The order of the levels of a Woods–Saxon model of the neutrons in ¹⁵⁴Sm

In the continuum in three dimensions, H = −21∇² + V(r), in MeV and fm, with V(r) = −45/(1 + e^(1.5(r − 6.8))). The spin–orbit term −0.7(ℓ·s)V′/r is added. The parameters are round model values. A level's label starts with its number of radial nodes plus one. In what order do the bound levels come, as 92 spin-½ particles fill them, and how short a proof does each step have?

Bounds are rounded outwards (lower ones down, upper ones up), and each staircase's heights away from the curve that it bounds, sometimes with an extra margin. Gaps between levels come from the printed numbers.

At a fixed energy ε, the reduced radial function obeys w″ = Qw, with Q = ℓ(ℓ + 1)/r² + (U − ε)/21 and U the whole potential. By Sturm's theorem its zeros count the sector's levels below ε, and raising Q can only remove zeros. So a staircase above Q can prove that one level is below ε, and a staircase below Q that the next is above. The table lists consecutive levels from a validated integration, leaving out the deepest, with the running number of states. It then gives the gap to the next level, between the middles of their intervals and relative to the lower one's binding energy, a separating ε, and the fewest steps found for the two staircases, with at most 60 each and round radii.

level | E between | states | gap | ε | steps
1g7/2 | −13.560 and −13.559 | 58 | 3.9% | – | none found
2d5/2 | −13.037 and −13.036 | 64 | 14% | −12.1 | 51 + 17
3s1/2 | −11.1663 and −11.1662 | 66 | 0.20% | – | none found
2d3/2 | −11.1444 and −11.1443 | 70 | 6.9% | – | none found
1h11/2 | −10.381 and −10.380 | 82 | 44% | −8 | 12 + 19
2f7/2 | −5.783 and −5.782 | 90 | 14% | – | none found
1h9/2 | −4.988 and −4.987 | 100 | 21% | – | none found
3p3/2 | −3.920 and −3.919 | 104 | 22% | – | none found
1i13/2 | −3.0692 and −3.0691 | 118 | 1.2% | – | none found
2f5/2 | −3.0312 and −3.0311 | 124 | – | – | –
In this model the 92 particles leave eight places free in 1h9/2.

One of these pairs of staircases is written out below. On a step of height ±k², let a be k times its length. Then y = w′/w becomes k(y + k tanh a)/(k + y tanh a) for +k², and k(y − k tan a)/(k + y tan a) for −k². w starts at zero, and the last step adds a zero if it's entered with y < −k. A wall is an infinitely high step, which starts w at zero or ends the count. Each row gives the radius where a step ends, its height (proved in interval arithmetic), a, the new y and the zeros so far. The proof itself uses unrounded a and y.

For 1h11/2 < −8, ℓ = 5 and ℓ·s = 5/2, and a staircase above Q must give at least one zero:
r | height | a | y | zeros
2.65 | wall | – | ∞ | 0
3.5 | 2.511 | 1.347 | 1.814 | 0
4.1 | 0.691 | 0.4988 | 1.095 | 0
4.5 | 0.037 | 0.07694 | 0.7724 | 0
4.9 | −0.251 | 0.2004 | 0.5107 | 0
5.3 | −0.454 | 0.2695 | 0.2684 | 0
6.1 | −0.577 | 0.6077 | −0.2087 | 0
6.4 | −0.471 | 0.2059 | −0.3759 | 0
6.7 | −0.311 | 0.1673 | −0.5304 | 0
7.1 | −0.046 | 0.08579 | −0.6971 | 0
7.6 | 0.273 | 0.2612 | −0.8551 | 0
∞ | 0.667 | – | k ≈ 0.8167 | 1

For 2f7/2 > −8, ℓ = 3 and ℓ·s = 3/2, and a staircase below Q must give at most one zero:
r | height | a | y | zeros
1.7 | 2.39 | 2.628 | 1.562 | 0
2.15 | 0.83 | 0.4100 | 1.150 | 0
2.5 | 0.15 | 0.1356 | 0.8587 | 0
2.8 | −0.23 | 0.1439 | 0.6267 | 0
3.1 | −0.51 | 0.2142 | 0.3957 | 0
3.3 | −0.66 | 0.1625 | 0.2431 | 0
3.6 | −0.83 | 0.2733 | −0.01141 | 0
3.9 | −0.96 | 0.2939 | −0.3091 | 0
4.2 | −1.06 | 0.3089 | −0.7051 | 0
5.9 | −1.2 | 1.862 | 0.9366 | 1
6.3 | −1.07 | 0.4138 | 0.3452 | 1
6.6 | −0.89 | 0.2830 | 0.06399 | 1
6.8 | −0.7 | 0.1673 | −0.07635 | 1
7 | −0.56 | 0.1497 | −0.1921 | 1
7.2 | −0.41 | 0.1281 | −0.2856 | 1
7.5 | −0.26 | 0.1530 | −0.3987 | 1
7.9 | −0.05 | 0.08944 | −0.4984 | 1
8.6 | 0.17 | 0.2886 | −0.5793 | 1
∞ | 0.38 | – | k ≈ 0.6164 | 1